Two-mode Dicke model of 50 + 5 qubits with a diamagnetic term and a direct dipole coupling

Qubits with Pauli matrices X, Y, Z form groups of N = 50 and 5, and Σₛ sums over group s. They couple to two untruncated modes through q = a + a†, q′ = b + b† and yₛ = ΣₛXᵢ/√Nₛ. In units of a's quantum,
H = a†a + 2.25b†b + 0.125Σ₁Zᵢ + 0.75Σ₂Zᵢ + 0.1q² + 0.5qy₁ + 0.25qy₂ + 0.6q′y₂ + 0.25y₁y₂.
Enclose the ground energy E over all spin sectors, and ⟨q²⟩.

Bounds are rounded outwards (lower ones down, upper ones up), and product states' energies are rounded up. Gaps come from the printed numbers.

With |A|² = A†A, a†a = |a − a†|²/4 + q²/4 − 1/2, so the commuting coordinates x = (q, q′, y₁, y₂) have the potential xᵀKx/4, with K = [1.4, 0, 1, 0.5; 0, 2.25, 0, 1.2; 1, 0, 0, 0.5; 0.5, 1.2, 0.5, 0]. The qubits' splittings are Δ = 0.25, 1.5. If each group were an oscillator (Holstein–Primakoff), the squared frequencies would be the eigenvalues of diag(1, 2.25, 0.25, 1.5)(K + diag(0, 0, 0.25, 1.5)), so z⁴ − 8.775z³ + 16.59390625z² − 6.0225234375z − 229149/256000 = 0 and z ≈ −0.112, 0.655, 1.94, 6.29. A negative root means that ⟨X⟩ = 0 is unstable at large N, so there is no estimate. A product state with ⟨X⟩ = 0.941, −0.478, and each mode in its best Gaussian state, gives E ≤ −13.965. Ritz's method on 18240 permutation-symmetric states about it gives E ≤ −14.077, a gain of C ≈ 0.112.

From below, subtract |A|²/4 for one operator A on each mode and each qubit, as if the ground state were a Gaussian in x.
For a: A = (a − a†) + 1.159q − 0.0234q′ + 0.8002y₁ + 0.2174y₂. Its commutator leaves (1.159 − 1)/2 = 0.0795.
For b: A = 1.5(b − b†) − 0.0351q + 1.4563q′ − 0.0598y₁ + 0.532y₂. Its commutator leaves (2.18445 − 2.25)/2 = −0.032775.
For a qubit of group 1: A = −icY + 0.8578(X − y₁/√50) + (0.0838q − 0.0041q′ + 0.0626y₁ + 0.0306y₂)/√50. Its own X has the weight 0.8578 + (0.0626 − 0.8578)/50 = 0.841896, so c = 0.25/0.841896 ≈ 0.296949 makes the commutator supply 0.125Z. In the sum over the group, Σ(X − y/√N)² = N − y² and its cross terms cancel, so the group costs 50(c² + 0.8578²)/4 ≤ 10.3.
For a qubit of group 2: A = −icY + 1.3323(X − y₂/√5) + (0.2198q + 0.3582q′ + 0.2962y₁ + 1.2013y₂)/√5. Its own X has the weight 1.3323 + (1.2013 − 1.3323)/5 = 1.3061, so c = 1.5/1.3061 ≈ 1.1485, and the cost is 5(c² + 1.3323²)/4 ≤ 3.868.
Let W's rows be the linear forms in x that end each A. What is left of K is
K + diag(0, 0, 0.8578², 1.3323²) − WᵀW = [0.00015251, −0.00015205, 0.00011858, 0.00009658; −0.00015205, 0.0003187, −0.00003076, 0.00015536; 0.00011858, −0.00003076, 0.00027156, 0.0001095; 0.00009658, 0.00015536, 0.0001095, 0.00067848].
That is positive semidefinite, with the nonzero pivots 1.5e-4, 1.7e-4, 1.3e-4, 1.7e-4, so E ≥ 0.0795 − 0.032775 − 10.3 − 3.868 = −14.121275.

With more digits, and with parts of W left out:
restriction | lower bound | gap/C | time
no x in the modes' A (adiabatic) | −15.686 | 14 | 10 ms
W diagonal | −15.732 | 15 | 10 ms
no q or q′ in the qubits' A | −14.192 | 1.0 | 10 ms
no y in the modes' A | −14.833 | 6.8 | 10 ms
no restriction | −14.119 | 0.38 | 10 ms

Re-optimized squares give H + 0.05q² ≥ −13.261 and H − 0.01q² ≥ −14.327. Subtracting E ≤ −14.077 and dividing shows 16.32 ≤ ⟨q²⟩ ≤ 25 in the ground state, where a's vacuum has 1.

With one thing changed, and C taken afresh in each row:
change | product state's ⟨X⟩ | its energy | oscillator estimate | E | gap/C
mode–qubit couplings × 0.25 | 0, 0 | −9.9083 | −9.9780 | [−9.9756, −9.9742] | 0.021
× 0.5 | 0.519, −0.456 | −10.011 | unstable | [−10.134, −10.100] | 0.38
× 0.75 | 0.844, −0.579 | −11.244 | unstable | [−11.360, −11.312] | 0.71
× 1.5 | 0.989, 0.861 | −26.140 | unstable | [−26.273, −26.199] | 1.3
× 2 | 0.997, 0.971 | −47.754 | unstable | [−47.815, −47.768] | 3.4
each N × 4 | 0.941, −0.478 | −56.135 | unstable | [−56.290, −56.246] | 0.40
each N × 20 | 0.941, −0.478 | −281.043 | unstable | [−281.198, −281.153] | 0.41